Charge transfer with three strictly correlated electrons on 7 sites of a simple cubic lattice

A finite lattice model has three electrons, at most one per site. The sites are A (0,0,0), B (0,1,0), C (3,0,0), D (3,1,0), E (3,0,1), F (2,1,1), G (4,1,1). The Coulomb pair energy 60/r is rounded to w = 60, 42, 35, 30, 27, 24, 20, 19, 18, 15, 14 at squared distances r² = 1, 2, 3, 4, 5, 6, 9, 10, 11, 17, 18. For 0 ≤ x ≤ 0.7 the mean occupations are ρ = A x, B x, C 0.7 − x, D 0.6, E 0.7 − x, F 0.9 − x, G 0.1 + x. A plan is a mixture of configurations (lists of occupied sites) with these means, and V(x) is the least mean repulsion of any plan.

The pair energies are
   B  C  D  E  F  G
A 60 20 19 19 24 14
B    19 20 18 27 15
C       60 60 35 35
D          42 42 42
E             42 42
F                30

Lower bounds. For a potential u on the sites, let c be the least of repulsion minus summed u over the 35 configurations. Averaging over a plan gives V(x) ≥ c + Σ u_i ρ_i(x), a line of slope u_A + u_B + u_G − u_C − u_E − u_F. Each u below is optimal at the stated x, and a configuration that attains c is in brackets.
1. At x = 0, u = (0, 0, 82, 71, 71, 46, 34) has c = 80 − 142 = −62 (ADE) and Σuρ = 194.5 − 165x, so V ≥ 132.5 − 165x.
2. At x = 0.7, u = (22, 24, 2, 10, 3, 3, 0) has c = 99 − 56 = 43 (ABD) and Σuρ = 12.2 + 38x, so V ≥ 55.2 + 38x.
3. Lines 1 and 2 cross at x ≈ 0.38, where u = (0, 0, 32, 38, 26, 31, 21) has c = 79 − 63 = 16 (ACF) and Σuρ = 93.4 − 68x, so V ≥ 109.4 − 68x.
4. Lines 1 and 3 cross at x ≈ 0.24, where u = (0, 0, 52, 58, 41, 46, 21) has c = 79 − 98 = −19 (ACF) and Σuρ = 143.4 − 118x, so V ≥ 124.4 − 118x.
5. Lines 2 and 3 cross at x ≈ 0.51, where u = (22, 24, 9, 17, 3, 10, 0) has c = 99 − 63 = 36 (ABD) and Σuρ = 27.6 + 24x, so V ≥ 63.6 + 24x.
6. Lines 1 and 4 cross at x ≈ 0.17, where u = (0, 0, 69, 58, 58, 46, 21) has c = 79 − 115 = −36 (ACF) and Σuρ = 167.2 − 152x, so V ≥ 131.2 − 152x.
7. Lines 3 and 5 cross at x ≈ 0.50, where u = (0, 2, 32, 40, 26, 33, 23) has c = 85 − 73 = 12 (ADF) and Σuρ = 96.6 − 66x, so V ≥ 108.6 − 66x.

Upper bounds. At both ends, and wherever the highest line changes, a plan attains it:
x = 0: 0.3 CEF + 0.3 DEF + 0.2 CDF + 0.1 CDE + 0.1 CFG costs 0.3·137 + 0.3·126 + 0.2·137 + 0.1·162 + 0.1·100 = 132.5.
Lines 1 and 6, x = 1.3/13 = 0.1: 0.2 CDF + 0.2 CEF + 0.2 CFG + 0.2 DEF + 0.1 ADE + 0.1 BDE costs 0.2·137 + 0.2·137 + 0.2·100 + 0.2·126 + 0.1·80 + 0.1·80 = 116.
Lines 6 and 4, x = 6.8/34 = 0.2: 0.3 CFG + 0.2 BDE + 0.2 DEF + 0.1 ACF + 0.1 ADE + 0.1 CDF costs 0.3·100 + 0.2·80 + 0.2·126 + 0.1·79 + 0.1·80 + 0.1·137 = 100.8.
Lines 4 and 3, x = 15/50 = 0.3: 0.4 CFG + 0.3 BDE + 0.2 ADF + 0.1 ADE costs 0.4·100 + 0.3·80 + 0.2·85 + 0.1·80 = 89.
Lines 3 and 7, x = 0.8/2 = 0.4: 0.3 BDE + 0.2 ADF + 0.2 CFG + 0.1 ADG + 0.1 AFG + 0.1 BCG costs 0.3·80 + 0.2·85 + 0.2·100 + 0.1·75 + 0.1·68 + 0.1·69 = 82.2.
Lines 7 and 5, x = 45/90 = 0.5: 0.2 ADF + 0.2 AFG + 0.2 BCG + 0.2 BDE + 0.1 ADG + 0.1 BDG costs 0.2·85 + 0.2·68 + 0.2·69 + 0.2·80 + 0.1·75 + 0.1·77 = 75.6.
Lines 5 and 2, x = 8.4/14 = 0.6: 0.3 AFG + 0.2 ABD + 0.2 BDG + 0.1 ADG + 0.1 BCG + 0.1 BDE costs 0.3·68 + 0.2·99 + 0.2·77 + 0.1·75 + 0.1·69 + 0.1·80 = 78.
x = 0.7: 0.3 BDG + 0.2 ABD + 0.2 ABG + 0.2 AFG + 0.1 ADG costs 0.3·77 + 0.2·99 + 0.2·89 + 0.2·68 + 0.1·75 = 81.8.
Mixing neighbouring plans attains it in between, so V is exact throughout. Its greatest sag below its end-to-end chord is 21.77, and relative to that the largest gap was 64% with 2 lines, 14% with 3, 5.7% with 4, 4.3% with 5 and 0.90% with 6.

At a kink two potentials are optimal, so their difference stops a combination of counts n from fluctuating:
x | slope | in every optimal plan
0.1 | −165 → −152 | n(ABF) = 1
0.2 | −152 → −118 | n(CE) = 1
0.3 | −118 → −68 | 4n(CD) + 3n(EF) = 7
0.4 | −68 → −66 | n(ACE) = 1
0.5 | −66 → 24 | n(AB) = 1
0.6 | 24 → 38 | n(CDF) = 1
For any bias b between −66 and 24, V(x) − bx is least at x = 0.5.